Four strictly correlated electrons in a harmonic wire

On a continuous line, ρ is the density of oscillator levels of unit length, occupied by 1 in n = 0, 1 in n = 1 and 2 in n = 2. Pairs at distance d repel with w = 1/(d + 1). V is the least mean repulsion of any plan, a joint distribution of the four positions with density ρ.

Bounds on the repulsion are rounded outwards (lower ones down, upper ones up), but the terms of a sum to the nearest. Gaps come from the printed numbers.

Let N(x) be the mean number to the left of x. For falling, convex w, Seidl's plan is optimal (Colombo, De Pascale and Di Marino): draw t uniformly from (0, 1), and put the electrons where N(x) = t, t + 1, t + 2 and t + 3. It keeps the count in every interval as steady as whole numbers allow. Here the electrons' territories meet at x = −1.16, 0.00 and 1.16.

To bound its energy, cut t into K equal slices. Since w is convex, a pair's mean repulsion in a slice is at least w at its mean distance (Jensen), and at most the chord of w there, drawn across all distances that the positions' ranges allow (w at the least, if they are unbounded). For K = 5, with the chords from unrounded positions:
t | ranges of the positions | mean positions | repulsion ≥ | ≤
0 to 0.2 | −∞ to −2.03, −1.16 to −0.93, 0.00 to 0.18, 1.16 to 1.36 | −2.32, −1.05, 0.09, 1.26 | 0.4405 + 0.2933 + 0.2183 + 0.4673 + 0.3021 + 0.4608 ≥ 2.182 | 2.344
0.2 to 0.4 | −2.03 to −1.75, −0.93 to −0.65, 0.18 to 0.39, 1.36 to 1.55 | −1.880, −0.793, 0.281, 1.451 | 0.4792 + 0.3164 + 0.2309 + 0.4822 + 0.3083 + 0.4608 ≥ 2.277 | 2.302
0.4 to 0.6 | −1.75 to −1.55, −0.65 to −0.39, 0.39 to 0.65, 1.55 to 1.75 | −1.646, −0.513, 0.513, 1.646 | 0.4688 + 0.3166 + 0.2330 + 0.4936 + 0.3166 + 0.4688 ≥ 2.297 | 2.322
0.6 to 0.8 | −1.55 to −1.36, −0.39 to −0.18, 0.65 to 0.93, 1.75 to 2.03 | −1.451, −0.281, 0.793, 1.880 | 0.4608 + 0.3083 + 0.2309 + 0.4822 + 0.3164 + 0.4792 ≥ 2.277 | 2.302
0.8 to 1 | −1.36 to −1.16, −0.18 to 0.00, 0.93 to 1.16, 2.03 to ∞ | −1.26, −0.09, 1.05, 2.32 | 0.4608 + 0.3021 + 0.2183 + 0.4673 + 0.2933 + 0.4405 ≥ 2.182 | 2.344

Averaging over the slices, with the last upper bound standing for V in gap/V:
K | V ≥ | V ≤ | gap/V | time
1 | 2.24 | 3.90 | 74% | 0.02 s
2 | 2.24 | 2.64 | 18% | 0.02 s
5 | 2.2430 | 2.3228 | 3.6% | 0.05 s
20 | 2.2449 | 2.2541 | 0.41% | 0.2 s
100 | 2.24527 | 2.24630 | 0.046% | 0.7 s
500 | 2.245310 | 2.245454 | 0.0064% | 4 s

The dual certificate is the Kantorovich potential u, whose slope at x is the leftward force from the other electrons when one is at x. With u(−∞) = 0, uncertified and from unrounded positions:
x | ρ | N(x) | the others | u′ | u
−2.5 | 0.16 | 0.040 | −1.1, 0.0, 1.2 | 0.30 | 0.93
−2 | 0.60 | 0.216 | −0.9, 0.2, 1.4 | 0.38 | 1.10
−1.5 | 1.1 | 0.648 | −0.3, 0.7, 1.8 | 0.36 | 1.29
−1 | 0.83 | 1.145 | −2.1, 0.1, 1.3 | 0.09 | 1.43
−0.5 | 0.77 | 1.508 | −1.6, 0.5, 1.7 | 0.13 | 1.48
0.5 | 0.77 | 2.492 | −1.7, −0.5, 1.6 | −0.13 | 1.48
1 | 0.83 | 2.855 | −1.3, −0.1, 2.1 | −0.09 | 1.43
1.5 | 1.1 | 3.352 | −1.8, −0.7, 0.3 | −0.36 | 1.29
2 | 0.60 | 3.784 | −1.4, −0.2, 0.9 | −0.38 | 1.10
2.5 | 0.16 | 3.960 | −1.2, 0.0, 1.1 | −0.30 | 0.93